Weighted clusters for the spin-1/2 XXZ model on a partly bond-decorated prismatic pentagonal lattice, J = (1, 1, 0.4), Δ = 3

Spins 1/2 sit on the infinite prismatic pentagonal lattice with an extra site on each bond of one kind. Its 2D cell has four sites (A, B1, B2, C), and B2(−1,0) is B2 shifted by (−1,0) cells. Each cell's six bonds form three symmetry classes:
class 1, J₁ = 1: B1–B2, B1–B2(−1,0) (original bonds, making chains)
class 2, J₂ = 1: A–B1, A–B2(0,−1) (original bonds, making three-site paths)
class 3, J₃ = 0.4: A–C, A–C(1,0) (making chains)
H = Σ J (SˣᵢSˣⱼ + SʸᵢSʸⱼ + Δ SᶻᵢSᶻⱼ) counts each bond once, with Δ = 3 and ħ = 1. Bound the ground-state energy per site, e.

Bounds are rounded outwards (lower ones down, upper ones up). Unless stated otherwise, gaps and percentages come from the printed numbers.

Let t₁, t₂, t₃ be the means of ⟨SˣSˣ + SʸSʸ⟩ over each class and z₁, z₂, z₃ those of ⟨SᶻSᶻ⟩ over each class. Then e = 0.5 t₁ + 0.5 t₂ + 0.2 t₃ + 1.5 z₁ + 1.5 z₂ + 0.6 z₃. One bond splits by its total Sᶻ, with levels −1.25, −0.25, 0.75 in classes 1 and 2; −0.5, −0.1, 0.3 in class 3. Term by term, e ≥ −1.25 − (1/2) × 0.5 = −1.5000.

Any state bounds e from above. These repeat a unit along the given cell vectors, perhaps with commuting or disjoint gates on top, so that interval arithmetic can evaluate them on the infinite lattice.
optimized unit | repeated by | e ≤
eight unentangled spins | (1,0) (1,−2) | −0.9 + 10⁻⁶
eight spins with 12 commuting gates exp(−iθSᶻSᶻ), one a bond, in local axes | (1,0) (1,−2) | −0.9457
one 16-site cluster | (2,0) (0,2) | −0.9351
one 16-site cluster joined by three 4-site gates | (2,0) (0,2) | −0.9466

For Anderson's cluster bound, spread one cell's total couplings, 2 for t₁, 2 for t₂, 0.8 for t₃, 6 for z₁, 6 for z₂ and 2.4 for z₃, over the matching terms in a cluster, to make an operator W. Averaged over its symmetry copies, ⟨W⟩ = 4e in the ground state, so e ≥ λ/4 for its lowest eigenvalue λ. The weights can be tuned, and other terms added with weights that cancel over equivalent places, since neither changes that average. These are five of 38 clusters tried with tuned weights, each the best trade-off of bound and simplicity in its size range, except IV, picked as a weaker contrast:
I, B1 with its three neighbours and four further sites: B1, A, B2, B2(−1,0), C, C(1,0), A(0,1), A(−1,1)
II, B1 with its three neighbours and five further sites: B1, A, B2(0,−1), B2, B2(−1,0), C, C(1,0), A(0,1), A(−1,1)
III, B1 with its three neighbours and seven further sites: B1, A, B2(0,−1), B2, B2(−1,0), C, C(1,0), B1(1,0), B1(−1,0), A(0,1), A(−1,1)
IV, a class-1 bond with its four neighbours and six further sites: B1, B2, B1(1,0), B2(−1,0), A, A(0,1), C(1,0), C(0,1), A(1,0), A(−1,1), C, C(1,1)
V, B1 with its three neighbours and ten further sites: B1, A, B2(0,−1), B2, B2(−1,0), A(0,1), A(−1,1), C(0,1), C, C(1,0), B1(1,0), B1(−1,0), B2(1,0), B2(−2,0)

The table has certified lower bounds on e, with the number of free weights in brackets. The gap is from a row's best bound to the best trial state's energy, relative to that energy's magnitude, 0.9466.
cluster | sites | bonds by class | equal weights | tuned weights | added pair terms | added four-site terms | gap | seconds
I | 8 | 2+3+2 | −0.9904 | −0.9676 (2) | −0.9631 (4) | −0.9626 (6) | 1.7% | 0.5
II | 9 | 2+4+2 | −0.9820 | −0.9555 (4) | −0.9500 (8) | not run | 0.36% | 0.3
III | 11 | 4+4+2 | −0.9711 | −0.9487 (6) | −0.9475 (18) | not run | 0.095% | 0.8
IV | 12 | 3+4+6 | −0.9741 | −0.9615 (8) | −0.9600 (30) | not run | 1.4% | 4
V | 14 | 6+4+4 | −0.9888 | −0.9487 (10) | −0.9470 (44) | not run | 0.042% | 25
On V, tuned weights close 95% of the gap from −0.9888 and added pair terms 4.0%. The 11 sites of III beat the 12 of IV by 0.0125.

Number the sites of III from 1 to 11. Each row's terms share its weight evenly.
for | terms | equal weight | mean in a ground state of that W | tuned weight
t₁ | 1–4, 1–5 | 1 | −0.079 | 1.5
t₁ | 4–8, 5–9 | 1 | −0.150 | 0.5
t₂ | 1–2 | 0.5 | −0.070 | 0.75
t₂ | 2–3 | 0.5 | −0.120 | 0.73
t₂ | 4–10, 5–11 | 1 | −0.150 | 0.52
t₃ | 2–6, 2–7 | 0.8 | −0.089 | 0.8
z₁ | 1–4, 1–5 | 3 | −0.221 | 5.99
z₁ | 4–8, 5–9 | 3 | −0.235 | 0.01
z₂ | 1–2 | 1.5 | −0.228 | 6.04
z₂ | 2–3 | 1.5 | −0.239 | −0.05
z₂ | 4–10, 5–11 | 3 | −0.235 | 0.01
z₃ | 2–6, 2–7 | 2.4 | −0.236 | 2.4
Equal weights let t₂ be −0.150 on 4–10 but −0.070 on the equivalent 1–2. Tuning gives these two terms the weights 0.26 and 0.75, and both means become −0.088 in a mixture of the tuned W's lowest states. For total Sᶻ = 1/2, 3/2, 5/2, 7/2, 9/2, W's lowest levels are −3.7921, −3.7948, −3.7947, −3.1653, −2.5489, and no other sector goes below the least of them. With these rounded weights, interval Cholesky factorization proves W ≥ −3.7949, so e ≥ −0.9488. The table's −0.9487 comes from a separate certificate, with the weights tuned to seven decimals.

That optimum still tells apart operators that the lattice makes equivalent. Added terms equalize the sets (a), (b) and (c) in turn, each the best of up to four tried, using six of the twelve further free weights.
set | added terms | mean just before its turn | weight
(a) | Sᶻ₁Sᶻ₁₀, Sᶻ₁Sᶻ₁₁ | 0.228 | −0.49
(a) | Sᶻ₂Sᶻ₄, Sᶻ₂Sᶻ₅ | 0.228 | −1.08
(a) | Sᶻ₈Sᶻ₁₀, Sᶻ₉Sᶻ₁₁ | 0.230 | 1.57
(b) | SˣSˣ + SʸSʸ on 1–6, 1–7 | 0.005 | 0.51
(b) | SˣSˣ + SʸSʸ on 3–6, 3–7 | 0.006 | 0.09
(b) | SˣSˣ + SʸSʸ on 6–9, 7–8 | 0.001 | −0.6
(c) | Sᶻ₁Sᶻ₆, Sᶻ₁Sᶻ₇ | 0.237 | −3.24
(c) | Sᶻ₃Sᶻ₆, Sᶻ₃Sᶻ₇ | 0.238 | 2.71
(c) | Sᶻ₇Sᶻ₈, Sᶻ₆Sᶻ₉ | 0.237 | 0.53
The twelve earlier weights are now 1.69, 0.31, 1.22, 0.26, 0.52, 0.8, 3.66, 2.34, 2.09, 2.79, 1.12, 2.4. With this rounding, W ≥ −3.7903, so e ≥ −0.9476, a gain of 0.0012. With unrounded weights, the three steps bring 40%, 35% and 25% of the gain. The table's −0.9475 comes from a separate certificate, with all 18 free weights tuned to seven decimals.

The best lower bound is the table's entry for V with added pair terms, whose certificate isn't printed. So −0.9470 ≤ e ≤ −0.9466. Quantum Monte Carlo on 800 sites at temperature 1/40 gives an uncertified −0.9466 ± 0.0001.

Retuning cluster III, without added terms, at other values of Δ gives these bounds, beside some of its uncertified means:
Δ | e ≥ | z₁ | z₂ | z₃
0 | −0.3526 | −0.06 | −0.06 | −0.05
1 | −0.4504 | −0.13 | −0.13 | −0.11
2 | −0.6741 | −0.22 | −0.22 | −0.22
4 | −1.2364 | −0.24 | −0.24 | −0.24
5 | −1.5291 | −0.24 | −0.24 | −0.25
7 | −2.1208 | −0.25 | −0.25 | −0.25
Used as a trial state at another Δ, the original ground state has energy e + (0.5 z₁ + 0.5 z₂ + 0.2 z₃)(Δ − 3), which can't be below that row's bound. Since e ≤ −0.9466, Δ = 4 gives 0.5 z₁ + 0.5 z₂ + 0.2 z₃ ≥ (−1.2364 + 0.9466)/1 ≥ −0.290 and Δ = 2 gives 0.5 z₁ + 0.5 z₂ + 0.2 z₃ ≤ (−0.6741 + 0.9466)/(−1) ≤ −0.272.